An electron in a hexagonal nanocrystal with 14 facets

In nm, the crystal is cut out by z ≥ −7, x ≤ 6, z ≤ 7 and x + 2z ≤ 15, with their images under rotations by 60° about z. Bound the lowest eigenvalue λ of the continuum −∇² with hard walls, and the confinement energy 38.1λ/m meV for an effective mass of m = 0.1 electron masses.

Bounds are rounded outwards (lower ones down, upper ones up). Gaps, percentages and energies in meV come from the printed bounds.

facet | copies | corners | area | distance from (0, 0, 0) | copies×area/distance
z = −7 | 1 | (−6, −2√3, −7), (0, −4√3, −7), (6, −2√3, −7), (6, 2√3, −7), (0, 4√3, −7), (−6, 2√3, −7) | 72√3 | 7 | 72√3/7
x = 6 | 6 | (6, −2√3, −7), (6, 2√3, −7), (6, 2√3, 9/2), (6, −2√3, 9/2) | 46√3 | 6 | 46√3
z = 7 | 1 | (−1, −√3/3, 7), (0, −2√3/3, 7), (1, −√3/3, 7), (1, √3/3, 7), (0, 2√3/3, 7), (−1, √3/3, 7) | 2√3 | 7 | 2√3/7
x + 2z = 15 | 6 | (1, −√3/3, 7), (6, −2√3, 9/2), (6, 2√3, 9/2), (1, √3/3, 7) | 35√15/6 | 3√5 | 35√3/3

The volume is 168√3 + 552√3 + 14√3/3 + 175√3 = 2699√3/3, and a ball of that volume has a lower level (Faber–Krahn), so λ ≥ 0.1908. A trial state that is constant on scaled copies of the surface gives λ ≤ π²Σ(area/distance)/(3×volume) ≈ π²×118.19/(3×1558.3), at most 0.2496.

The section at height z has the area S = 72√3 for −7 ≤ z ≤ 9/2 and 450√3 − 120√3 z + 8√3 z² for 9/2 ≤ z ≤ 7. By Faber–Krahn in the plane it costs at least V = (2.4048255…)²π/S, so the lowest level of −f″ + Vf is a lower bound. With each slab's least V, integrate −f″ + Vf = 0.197f downwards from f(7) = 0:

down to z | largest S | V ≥ | −f′/f
6.5 | 13.86 | 1.31 | 2.18
6 | 31.18 | 0.582 | 1.15
5.5 | 55.43 | 0.327 | 0.775
5 | 86.60 | 0.209 | 0.563
4.5 | 124.7 | 0.145 | 0.418
4 | 124.7 | 0.145 | 0.324
3.5 | 124.7 | 0.145 | 0.256
3 | 124.7 | 0.145 | 0.204
2.5 | 124.7 | 0.145 | 0.161
2 | 124.7 | 0.145 | 0.125
1.5 | 124.7 | 0.145 | 0.093
1 | 124.7 | 0.145 | 0.064
0.5 | 124.7 | 0.145 | 0.037
0 | 124.7 | 0.145 | 0.010
−0.5 | 124.7 | 0.145 | −0.016
−1 | 124.7 | 0.145 | −0.042
−1.5 | 124.7 | 0.145 | −0.070
−2 | 124.7 | 0.145 | −0.099
−2.5 | 124.7 | 0.145 | −0.132
−3 | 124.7 | 0.145 | −0.169
−3.5 | 124.7 | 0.145 | −0.213
−4 | 124.7 | 0.145 | −0.268
−4.5 | 124.7 | 0.145 | −0.340
−5 | 124.7 | 0.145 | −0.442
−5.5 | 124.7 | 0.145 | −0.602
−6 | 124.7 | 0.145 | −0.900
−6.5 | 124.7 | 0.145 | −1.69
−7 | 124.7 | 0.145 | −11.3

With no node, λ ≥ 0.197. Among states even under x → −x and y → −y, Liu's Crouzeix–Raviart bound (10969 faces) puts the first two levels above 0.192 and 0.331. Given the second, Lehmann–Goerisch turns each Ritz upper bound into a lower one, here with polynomials on 48 tetrahedra:

degree | functions | lower | upper | gap/upper | time
2 | 54 | 0.196 | 0.215 | 8.8% | 20 ms
3 | 192 | 0.20720 | 0.20798 | 0.38% | 30 ms
4 | 468 | 0.20761 | 0.20775 | 0.067% | 70 ms
6 | 1626 | 0.207690 | 0.207707 | 0.0082% | 0.3 s

With 0.207690 ≤ λ ≤ 0.207707, the energy is 79.1298 to 79.1364 meV, of which Faber–Krahn proves 92% and the slices 95%. The lowest level that is odd under x → −x lies in [0.4380, 0.4399], by the same method, so it is 87.74 to 88.48 meV higher.